# A lower bound on the energy of every unrestricted Hartree–Fock determinant with a given spin projection: 5 electrons in 5 orbitals of the radical BN=C=[CH] with its N–C3–C4 angle at 80°

The radical C₂H₃BN (SMILES BN=C=[CH], with its heavy atoms numbered from the left), with its N–C3–C4 angle set to 80°. Bond lengths in Å: N–C3 1.24; C3–C4 1.23. We keep 5 electrons in 5 localized ROHF/6-31G orbitals of the doublet, and freeze the other 22. Filled in the mean field: 1 = σ(C3–C4), 2 = σ(N–C3–C4). Half filled: 3 = p(N) − sp(C3). Empty: 4 = sp(N) − sp(C4), 5 = σ*(C3–C4). Only the repulsion integrals that round to at least 20 millihartree in size are kept, and the mean field of the others is included in h.

H = Σ h_pq E_pq + ½ Σ (pq|rs) (E_pq E_rs − δ_qr E_ps), where E_pq = a†_p↑ a_q↑ + a†_p↓ a_q↓. It is defined by these rounded integrals, in millihartree, with h_pq = h_qp and (pq|rs) = (qp|rs) = (rs|pq). Any others are zero.
h11 = −2995, h22 = −2665, h33 = −2000, h44 = −1843, h55 = −1609, h12 = −358, h13 = −60, h14 = 82, h15 = −57, h23 = −121, h24 = 65, h25 = 28, h34 = −11, h35 = 66, h45 = 41
(11|11) = 733, (11|22) = 455, (11|33) = 445, (11|44) = 458, (11|55) = 672, (22|22) = 594, (22|33) = 403, (22|44) = 548, (22|55) = 468, (33|33) = 499, (33|44) = 358, (33|55) = 462, (44|44) = 586, (44|55) = 473, (55|55) = 671
(12|12) = 33, (13|13) = 44, (14|14) = 24, (15|15) = 132, (23|23) = 72, (24|24) = 137, (25|25) = 21, (34|34) = 34, (35|35) = 45, (45|45) = 25
(11|12) = 39, (11|13) = 48, (11|23) = 53, (11|24) = −73, (11|34) = 29, (11|35) = −56, (11|45) = 28, (22|12) = 55, (22|13) = 24, (22|14) = −41, (22|23) = −39, (22|24) = 37, (22|25) = −28, (22|34) = −24, (22|45) = 26, (33|13) = −36, (33|15) = 57, (33|23) = 74, (33|24) = 23, (33|35) = 26, (44|12) = 48, (44|13) = 49, (44|14) = −32, (44|15) = −59, (44|23) = −62, (44|24) = −20, (44|25) = −33, (55|12) = 39, (55|13) = 40, (55|23) = 52, (55|24) = −66, (55|34) = 30, (55|35) = −34, (55|45) = 31
(12|13) = 21, (12|14) = −21, (13|15) = −46, (13|23) = −27, (13|24) = −23, (14|45) = −21, (15|23) = 42, (15|24) = 48, (15|35) = 32, (24|34) = −56, (24|35) = 37, (24|45) = −20

Proved bounds are rounded outwards, and the gaps between them come from the printed numbers. Means, estimates and other approximate numbers below are rounded one at a time, so a list of them can miss its exact total in the last digit, and one that shows as zero may just be small.

Let E be the lowest energy of any single determinant with three up and two down electrons, whose orbitals are real combinations of these and may differ between the spins. A self-consistent field calculation finds only a stationary point. The aim is to prove how far below it the global minimum can be.

## The energy as a quadratic polynomial

A determinant is described by a density matrix γ for each spin, which is symmetric, has γ² = γ, and has the number of electrons as its trace. The mean-field determinant |22↑00⟩ has the energy −8659. If δ↑ and δ↓ are the changes in γ from it, and δ is their sum, the energy changes by exactly
Σ_σ tr F_σ δ_σ + ½ Σ (pq|rs) δ_pq δ_rs − ½ Σ_σ Σ (pr|qs) δ_σpq δ_σrs.
Its Fock matrix F_σpq = h_pq + Σ (pq|rs)(γ↑ + γ↓)_rs − Σ (pr|qs) γ_σrs is
for spin up: F11 = −984, F22 = −863, F33 = −420, F44 = 332, F55 = 935, F12 = −237, F13 = 36, F23 = −75, F34 = −1, F45 = 149
for spin down: F11 = −940, F22 = −791, F33 = 79, F44 = 366, F55 = 980, F12 = −264, F23 = −1, F34 = −1, F35 = 26, F45 = 149
The exchange term makes this polynomial non-convex. But we may add Σ_σ tr Λ_σ (γ_σ² − γ_σ) for any symmetric matrices Λ, as that is zero for every determinant. It adds tr Λ δ² to the quadratic part. If that makes it positive definite, completing the square gives a lower bound. We settle for the first such bound that comes within 2 millihartree of our upper bound, if one does.

## The natural multipliers

To cancel the linear terms among the filled orbitals and among the empty ones, take Λ = γ (μ − F) γ + (1 − γ)(F − μ)(1 − γ), where μ is free because the trace of δ_σ is zero. That leaves only the elements of F between filled and empty orbitals, which vanish at a stationary point. Choose μ to make the quadratic part as positive as possible:
for spin up, μ = −28: Λ11 = 956, Λ22 = 835, Λ33 = 392, Λ44 = 360, Λ55 = 963, Λ12 = 237, Λ13 = −36, Λ23 = 75, Λ45 = 149
for spin down, μ = −386: Λ11 = 554, Λ22 = 405, Λ33 = 465, Λ44 = 752, Λ55 = 1366, Λ12 = 264, Λ34 = −1, Λ35 = 26, Λ45 = 149

Two kinds of change are most likely to make the quadratic part negative, because they move the two spins oppositely and so cost no Coulomb energy. Let Δ = F_aa − F_ii, averaged over the spins that move. Rotating a filled orbital i towards an empty one a, with δ↑_ia = −δ↓_ia = x, gives 2x² (Δ − (ii|aa) − (ia|ia)). Moving occupation, with δ↑_aa = −δ↑_ii = −δ↓_aa = δ↓_ii = x, gives 2x² (Δ − ½ (ii|ii) − ½ (aa|aa) + (ia|ia)). When only one spin can move, either kind gives x² (Δ − (ii|aa) + (ia|ia)).

| i → a | Δ | bracket for rotating | bracket for moving occupation |
| --- | --- | --- | --- |
| 1 → 3, down only | 1019 | 618 | 618 |
| 1 → 4 | 1311 | 829 | 675.5 |
| 1 → 5 | 1919.5 | 1115.5 | 1349.5 |
| 2 → 3, down only | 870 | 539 | 539 |
| 2 → 4 | 1176 | 491 | 723 |
| 2 → 5 | 1784.5 | 1295.5 | 1173 |
| 3 → 4, up only | 752 | 428 | 428 |
| 3 → 5, up only | 1355 | 938 | 938 |

An exact Cholesky factorization shows that the quadratic part is positive definite on traceless δ↑ and δ↓. Its lowest eigenvalue, for tr δ↑² + tr δ↓² = 1, is about 77. Completing the square on the linear terms that remain puts the polynomial's minimum at most 0.1 below −8659, so E ≥ −8659.1.

Going downhill numerically from 40 random starts gets only about 0.0053 below the mean field, so we keep the mean-field determinant.

## What correlation adds

Let E′ be the lowest energy of any state of 5 electrons.

H is small enough to diagonalize numerically, so we use the ground state and its energy to choose a short trial state, allowing up to six configurations and 20 determinants in all. For an upper bound, mix these configurations, where |↑↑20↓⟩ means a†_1↑ a†_2↑ a†_3↑ a†_3↓ a†_5↓ acting on the vacuum, and so on:
φ1 = |22↑00⟩
φ2 = |20↑20⟩
φ3 = |02↑02⟩
φ4 = |2↑020⟩
φ5 = |↑↑↑↓↓⟩ − |↑↓↑↑↓⟩ − |↓↑↑↓↑⟩ + |↓↓↑↑↑⟩
φ6 = |↑↑20↓⟩ − |↓↑20↑⟩
The determinant |22↑00⟩ has the energy −2·2995 − 2·2665 − 2000 + 733 + 594 + 4·455 + 2·445 + 2·403 − 2·33 − 44 − 72 = −8659. By the Slater–Condon rules, the lower triangle of ⟨φi|H + 8659|φj⟩ is
φ1: 0
φ2: 137, 1614
φ3: 132, 0, 2819
φ4: 56, −104, 0, 1257
φ5: 192, 192, 192, 0, 9636
φ6: 84, 0, 84, 0, 48, 4096
Take ψ′ = 50 φ1 − 4 φ2 − 2 φ3 − 3 φ4 − φ5 − φ6. Then ⟨ψ′|H + 8659|ψ′⟩ = −63215 and ⟨ψ′|ψ′⟩ = 2535, so E′ ≤ −8659 − 63215/2535 ≤ −8683.9.

So no such determinant comes within 24.8 of the true energy.

## Result

So −8659.1 ≤ E ≤ −8659.0 is proved for this Hamiltonian. No such determinant is more than 0.1 below the mean-field one.

# The same method for 5 electrons in 5 orbitals of the radical BN=C=[CH] with its N–C3–C4 angle at 100°

The radical C₂H₃BN (SMILES BN=C=[CH], with its heavy atoms numbered from the left), with its N–C3–C4 angle set to 100°. Bond lengths in Å: N–C3 1.24; C3–C4 1.23. We keep 5 electrons in 5 localized ROHF/6-31G orbitals of the doublet, and freeze the other 22. Filled in the mean field: 1 = σ(C3–C4), 2 = σ(N–C3–C4). Half filled: 3 = π*(N–C3). Empty: 4 = π*(C3–C4), 5 = σ*(C3–C4). Only the repulsion integrals that round to at least 20 millihartree in size are kept, and the mean field of the others is included in h.

H = Σ h_pq E_pq + ½ Σ (pq|rs) (E_pq E_rs − δ_qr E_ps), where E_pq = a†_p↑ a_q↑ + a†_p↓ a_q↓. It is defined by these rounded integrals, in millihartree, with h_pq = h_qp and (pq|rs) = (qp|rs) = (rs|pq). Any others are zero.
h11 = −3022, h22 = −2221, h33 = −1757, h44 = −1836, h55 = −1477, h12 = 32, h13 = −93, h15 = −134, h23 = 116, h24 = −16, h25 = −63, h34 = 31, h35 = 56
(11|11) = 760, (11|22) = 454, (11|33) = 361, (11|44) = 524, (11|55) = 695, (22|22) = 476, (22|33) = 409, (22|44) = 383, (22|55) = 472, (33|33) = 499, (33|44) = 316, (33|55) = 370, (44|44) = 553, (44|55) = 518, (55|55) = 692
(12|12) = 42, (13|13) = 26, (14|14) = 38, (15|15) = 133, (23|23) = 110, (24|24) = 79, (25|25) = 29, (34|34) = 29, (45|45) = 38
(11|13) = 80, (11|23) = −62, (11|24) = −35, (11|25) = 31, (11|35) = −39, (22|15) = 52, (22|23) = −57, (22|24) = 58, (22|34) = −26, (33|12) = −26, (33|13) = −20, (33|15) = 31, (33|23) = 65, (33|24) = 55, (33|34) = 30, (33|35) = 26, (44|13) = 46, (44|15) = −71, (44|23) = −29, (44|24) = −80, (44|25) = 21, (44|35) = −35, (55|13) = 65, (55|23) = −73, (55|34) = −25, (55|35) = −27
(12|23) = −33, (12|34) = −22, (12|45) = 29, (13|15) = −22, (13|24) = −26, (14|45) = −31, (15|23) = −27, (15|24) = 68, (15|35) = 30, (23|24) = −22, (23|34) = 51, (24|35) = 23

Let E be the lowest energy of any single determinant with three up and two down electrons, whose orbitals are real combinations of these and may differ between the spins.

## The energy as a quadratic polynomial

The mean-field determinant |22↑00⟩ has the energy −7871.
Its Fock matrix F_σpq = h_pq + Σ (pq|rs)(γ↑ + γ↓)_rs − Σ (pr|qs) γ_σrs is
for spin up: F11 = −1061, F22 = −580, F33 = −353, F44 = 148, F55 = 1065, F12 = 6, F13 = 20, F15 = 1, F23 = −65, F24 = −24, F25 = −1, F34 = 1
for spin down: F11 = −1035, F22 = −470, F33 = 146, F44 = 177, F55 = 1065, F12 = 6, F15 = 1, F24 = 27, F25 = −1, F34 = 31, F35 = 26

## The natural multipliers

Choose μ to make the quadratic part as positive as possible:
for spin up, μ = −80: Λ11 = 981, Λ22 = 500, Λ33 = 273, Λ44 = 228, Λ55 = 1145, Λ12 = −6, Λ13 = −20, Λ23 = 65
for spin down, μ = −214: Λ11 = 821, Λ22 = 256, Λ33 = 360, Λ44 = 391, Λ55 = 1279, Λ12 = −6, Λ34 = 31, Λ35 = 26

| i → a | Δ | bracket for rotating | bracket for moving occupation |
| --- | --- | --- | --- |
| 1 → 3, down only | 1181 | 846 | 846 |
| 1 → 4 | 1210.5 | 648.5 | 592 |
| 1 → 5 | 2113 | 1285 | 1520 |
| 2 → 3, down only | 616 | 317 | 317 |
| 2 → 4 | 687.5 | 225.5 | 252 |
| 2 → 5 | 1590 | 1089 | 1035 |
| 3 → 4, up only | 501 | 214 | 214 |
| 3 → 5, up only | 1418 | 1048 | 1048 |

Here the quadratic part isn't positive. Its lowest eigenvalue, for tr δ↑² + tr δ↓² = 1, is about −25. For example, with the nonzero elements
δ↑22 = −1, δ↑44 = 1, δ↑23 = 1, δ↑24 = −1, δ↑34 = 1, δ↓22 = 1, δ↓44 = −1, δ↓23 = −1, δ↓24 = 1
it is −88. Either there is a lower determinant, or these multipliers are too weak to show that there isn't.

## A lower determinant

Going downhill numerically from 40 random starts, and keeping the lowest result, leads to these orbitals, as unnormalized combinations of orbitals 1 to 5:
for spin up: (1, 0, 0, −0.01, 0.01), (0, 1, 0, 0.11, 0) and (0, 0, 1, −0.06, 0)
for spin down: (1, 0, 0, 0, 0) and (0, 1, 0.05, −0.14, 0)
Its occupations are about (2.00, 1.97, 1.00, 0.03, 0.00), and its mean of S² is about 0.81. Evaluating its energy exactly gives E ≤ −7877.8, which is about 6.8 below the mean field.

Its Fock matrix, which the working uses unrounded, has these elements, apart from any that round to zero:
for spin up: F11 = −1063, F22 = −598, F33 = −361, F44 = 164, F55 = 1062, F12 = 3, F13 = 26, F14 = 8, F15 = −18, F23 = −51, F24 = −84, F25 = 2, F34 = 27, F35 = −3, F45 = −5
for spin down: F11 = −1037, F22 = −449, F33 = 152, F44 = 152, F55 = 1062, F12 = 7, F14 = 2, F15 = −3, F23 = −26, F24 = 85, F34 = 26, F35 = 24, F45 = 2

With the same rule for Λ about this determinant, the best choice is μ = −101 for spin up and μ = −274 for spin down.

The quadratic part's lowest eigenvalue is then about −8.8, which isn't enough.

## Using the limits on the occupations

So far nothing says directly that each occupation lies between 0 and 1. The term (pp|pp) δ↑_pp δ↓_pp can then be negative even for a filled or an empty orbital, by taking one spin's occupation outside that range. But γ↑_pp γ↓_pp and (1 − γ↑_pp)(1 − γ↓_pp) are nonnegative, so we may subtract multiples of them, which cancels part of that term. Tuning for the most positive quadratic part, with a penalty on large multiples, and then rounding, subtract
209(1 − γ↑22)(1 − γ↓22) + 338 γ↑44 γ↓44

Use the same rule for Λ. Choose μ to make the quadratic part as positive as possible, and round:
for spin up, μ = −50: Λ11 = 1013, Λ22 = 554, Λ33 = 313, Λ44 = 229, Λ55 = 1112, Λ12 = −3, Λ13 = −26, Λ14 = −7, Λ15 = −1, Λ23 = 48, Λ24 = 33, Λ25 = 1, Λ35 = −1, Λ45 = −5
for spin down, μ = −277: Λ11 = 760, Λ22 = 190, Λ33 = 430, Λ44 = 436, Λ55 = 1339, Λ12 = −6, Λ14 = 1, Λ23 = −9, Λ24 = 34, Λ25 = −1, Λ34 = 24, Λ35 = 24, Λ45 = 2

An exact Cholesky factorization shows that the quadratic part is positive definite on traceless δ↑ and δ↓. Its lowest eigenvalue, for tr δ↑² + tr δ↓² = 1, is about 21. Completing the square on the linear terms that remain puts the polynomial's minimum at most 0.9 below −7877.8, so E ≥ −7878.7.

## What correlation adds

Let E′ be the lowest energy of any state of 5 electrons.

H is small enough to diagonalize numerically, so we use the ground state and its energy to choose a short trial state, allowing up to six configurations and 20 determinants in all. For an upper bound, mix these configurations, where |2↑↑↓0⟩ means a†_1↑ a†_1↓ a†_2↑ a†_3↑ a†_4↓ acting on the vacuum, and so on:
φ1 = |22↑00⟩
φ2 = |2↑↑↓0⟩ − |2↑↓↑0⟩
φ3 = |20↑20⟩
φ4 = 2|↑↑↑↓↓⟩ − |↑↑↓↑↓⟩ − |↑↓↑↑↓⟩ − 2|↓↑↑↓↑⟩ + |↓↑↓↑↑⟩ + |↓↓↑↑↑⟩
φ5 = |02↑02⟩
φ6 = |↑↑2↓0⟩ − |↑↓2↑0⟩
The determinant |22↑00⟩ has the energy −2·3022 − 2·2221 − 1757 + 760 + 476 + 4·454 + 2·361 + 2·409 − 2·42 − 26 − 110 = −7871. By the Slater–Condon rules, the lower triangle of ⟨φi|H + 7871|φj⟩ is
φ1: 0
φ2: −78, 775
φ3: 79, 213, 1030
φ4: 408, 639, 321, 24606
φ5: 133, 0, 0, 321, 3164
φ6: 52, −20, 30, 42, 0, 2368
Take ψ′ = 50 φ1 + 7 φ2 − 5 φ3 − φ4 − 2 φ5 − φ6. Then ⟨ψ′|H + 7871|ψ′⟩ = −82043 and ⟨ψ′|ψ′⟩ = 2641, so E′ ≤ −7871 − 82043/2641 ≤ −7902.0.

So no such determinant comes within 23.3 of the true energy.

## Result

So −7878.7 ≤ E ≤ −7877.8 is proved for this Hamiltonian. No such determinant is more than 0.9 below the one that was found.

# The same method for 5 electrons in 5 orbitals of the radical BN=C=[CH] with its N–C3–C4 angle at 160°

The radical C₂H₃BN (SMILES BN=C=[CH], with its heavy atoms numbered from the left), with its N–C3–C4 angle set to 160°. Bond lengths in Å: N–C3 1.24; C3–C4 1.23. We keep 5 electrons in 5 localized ROHF/6-31G orbitals of the doublet, and freeze the other 22. Filled in the mean field: 1 = σ(C3–C4), 2 = π(N–C3–C4). Half filled: 3 = p(N) − p(C4). Empty: 4 = π*(N–C3–C4), 5 = σ*(C3–C4). Only the repulsion integrals that round to at least 20 millihartree in size are kept, and the mean field of the others is included in h.

H = Σ h_pq E_pq + ½ Σ (pq|rs) (E_pq E_rs − δ_qr E_ps), where E_pq = a†_p↑ a_q↑ + a†_p↓ a_q↓. It is defined by these rounded integrals, in millihartree, with h_pq = h_qp and (pq|rs) = (qp|rs) = (rs|pq). Any others are zero.
h11 = −3021, h22 = −2149, h33 = −1711, h44 = −1725, h55 = −1451, h12 = 14, h13 = −3, h15 = −81, h23 = 140, h24 = 176, h34 = 72, h35 = −2, h45 = 134
(11|11) = 759, (11|22) = 463, (11|33) = 365, (11|44) = 515, (11|55) = 718, (22|22) = 440, (22|33) = 378, (22|44) = 444, (22|55) = 466, (33|33) = 408, (33|44) = 382, (33|55) = 368, (44|44) = 493, (44|55) = 530, (55|55) = 740
(12|12) = 52, (13|13) = 29, (14|14) = 31, (15|15) = 138, (23|23) = 114, (24|24) = 95, (25|25) = 26, (34|34) = 101, (45|45) = 43
(11|23) = −113, (11|24) = −51, (11|34) = −61, (11|45) = 36, (22|15) = 41, (22|24) = −55, (22|34) = 25, (33|23) = 50, (33|24) = 28, (33|34) = 39, (44|23) = −41, (44|24) = −41, (44|34) = −20, (44|45) = 24, (55|23) = −109, (55|24) = −51, (55|34) = −66
(12|13) = −36, (12|45) = −41, (13|45) = 29, (14|25) = −21, (15|23) = 30, (15|24) = −76, (15|25) = 20, (15|34) = 60, (23|34) = 94, (24|34) = −27

Let E be the lowest energy of any single determinant with three up and two down electrons, whose orbitals are real combinations of these and may differ between the spins.

## The energy as a quadratic polynomial

The mean-field determinant |22↑00⟩ has the energy −7761.
Its Fock matrix F_σpq = h_pq + Σ (pq|rs)(γ↑ + γ↓)_rs − Σ (pr|qs) γ_σrs is
for spin up: F11 = −1052, F22 = −571, F33 = −368, F44 = 348, F55 = 1121, F12 = 14, F13 = −3, F15 = 1, F23 = −50, F24 = −47, F35 = −2, F45 = 206
for spin down: F11 = −1023, F22 = −457, F33 = 40, F44 = 449, F55 = 1121, F12 = 14, F13 = −3, F15 = 1, F24 = 47, F34 = 39, F35 = −2, F45 = 206

## The natural multipliers

Choose μ to make the quadratic part as positive as possible:
for spin up, μ = 135: Λ11 = 1187, Λ22 = 706, Λ33 = 503, Λ44 = 213, Λ55 = 986, Λ12 = −14, Λ13 = 3, Λ23 = 50, Λ45 = 206
for spin down, μ = −349: Λ11 = 674, Λ22 = 108, Λ33 = 389, Λ44 = 798, Λ55 = 1470, Λ12 = −14, Λ34 = 39, Λ35 = −2, Λ45 = 206

| i → a | Δ | bracket for rotating | bracket for moving occupation |
| --- | --- | --- | --- |
| 1 → 3, down only | 1063 | 727 | 727 |
| 1 → 4 | 1436 | 890 | 841 |
| 1 → 5 | 2158.5 | 1302.5 | 1547 |
| 2 → 3, down only | 497 | 233 | 233 |
| 2 → 4 | 912.5 | 373.5 | 541 |
| 2 → 5 | 1635 | 1143 | 1071 |
| 3 → 4, up only | 716 | 435 | 435 |
| 3 → 5, up only | 1489 | 1121 | 1121 |

An exact Cholesky factorization shows that the quadratic part is positive definite on traceless δ↑ and δ↓. Its lowest eigenvalue, for tr δ↑² + tr δ↓² = 1, is about 23. Completing the square on the linear terms that remain puts the polynomial's minimum at most 25.4 below −7761, so E ≥ −7786.4.

## A lower determinant

Going downhill numerically from 40 random starts, and keeping the lowest result, leads to these orbitals, as unnormalized combinations of orbitals 1 to 5:
for spin up: (1, 0, 0, 0.01, −0.01), (0, 1, 0, 0.14, −0.03) and (0, 0, 1, −0.05, 0.02)
for spin down: (1, 0, 0.01, −0.01, 0.01) and (0, 1, 0.03, −0.14, 0.03)
Its occupations are about (2.00, 1.96, 1.00, 0.04, 0.00), and its mean of S² is about 0.83. Evaluating its energy exactly gives E ≤ −7774.8, which is about 13.8 below the mean field.

Its Fock matrix, which the working uses unrounded, has these elements, apart from any that round to zero:
for spin up: F11 = −1051, F22 = −551, F33 = −390, F44 = 350, F55 = 1122, F12 = 15, F13 = −1, F14 = −10, F15 = 14, F23 = −54, F24 = −122, F25 = 18, F34 = 27, F35 = −14, F45 = 209
for spin down: F11 = −1020, F22 = −467, F33 = 63, F44 = 433, F55 = 1122, F12 = 14, F13 = −8, F14 = 9, F15 = −22, F23 = −14, F24 = 123, F25 = −16, F34 = 22, F35 = 1, F45 = 210

Use the same rule for Λ, about this determinant. Choose μ to make the quadratic part as positive as possible, and round:
for spin up, μ = 57: Λ11 = 1108, Λ22 = 619, Λ33 = 448, Λ44 = 319, Λ55 = 1066, Λ12 = −14, Λ13 = 1, Λ14 = 8, Λ15 = −2, Λ23 = 50, Λ24 = 46, Λ25 = −14, Λ34 = −4, Λ35 = −4, Λ45 = 204
for spin down, μ = −208: Λ11 = 812, Λ22 = 284, Λ33 = 271, Λ44 = 652, Λ55 = 1331, Λ12 = −12, Λ13 = 5, Λ14 = −2, Λ15 = −4, Λ23 = 3, Λ24 = 46, Λ25 = −3, Λ34 = 20, Λ35 = 2, Λ45 = 208

An exact Cholesky factorization shows that the quadratic part is positive definite on traceless δ↑ and δ↓. Its lowest eigenvalue, for tr δ↑² + tr δ↓² = 1, is about 50. Completing the square on the linear terms that remain puts the polynomial's minimum at most 0.2 below −7774.8, so E ≥ −7775.0.

## What correlation adds

Let E′ be the lowest energy of any state of 5 electrons.

H is small enough to diagonalize numerically, so we use the ground state and its energy to choose a short trial state, allowing up to six configurations and 20 determinants in all. For an upper bound, mix these configurations, where |2↑↓↑0⟩ means a†_1↑ a†_1↓ a†_2↑ a†_3↓ a†_4↑ acting on the vacuum, and so on:
φ1 = |22↑00⟩
φ2 = |2↑↑↓0⟩ − 2|2↑↓↑0⟩ + |2↓↑↑0⟩
φ3 = |20↑20⟩
φ4 = |↑↑↑↓↓⟩ − 2|↑↓↑↑↓⟩ + |↑↓↑↓↑⟩ + |↓↑↑↑↓⟩ − 2|↓↑↑↓↑⟩ + |↓↓↑↑↑⟩
φ5 = |02↑02⟩
φ6 = |↑20↑↓⟩ − |↓20↑↑⟩
The determinant |22↑00⟩ has the energy −2·3021 − 2·2149 − 1711 + 759 + 440 + 4·463 + 2·365 + 2·378 − 2·52 − 29 − 114 = −7761. By the Slater–Condon rules, the lower triangle of ⟨φi|H + 7761|φj⟩ is
φ1: 0
φ2: −282, 4101
φ3: 95, 282, 1172
φ4: −456, 0, −210, 27816
φ5: 138, 0, 0, −210, 3220
φ6: −120, 180, 0, −99, −91, 4286
Take ψ′ = 100 φ1 + 7 φ2 − 9 φ3 + 2 φ4 − 4 φ5 + 2 φ6. Then ⟨ψ′|H + 7761|ψ′⟩ = −449699 and ⟨ψ′|ψ′⟩ = 10447, so E′ ≤ −7761 − 449699/10447 ≤ −7804.0.

So no such determinant comes within 29 of the true energy.

## Result

So −7775.0 ≤ E ≤ −7774.8 is proved for this Hamiltonian. No such determinant is more than 0.2 below the one that was found.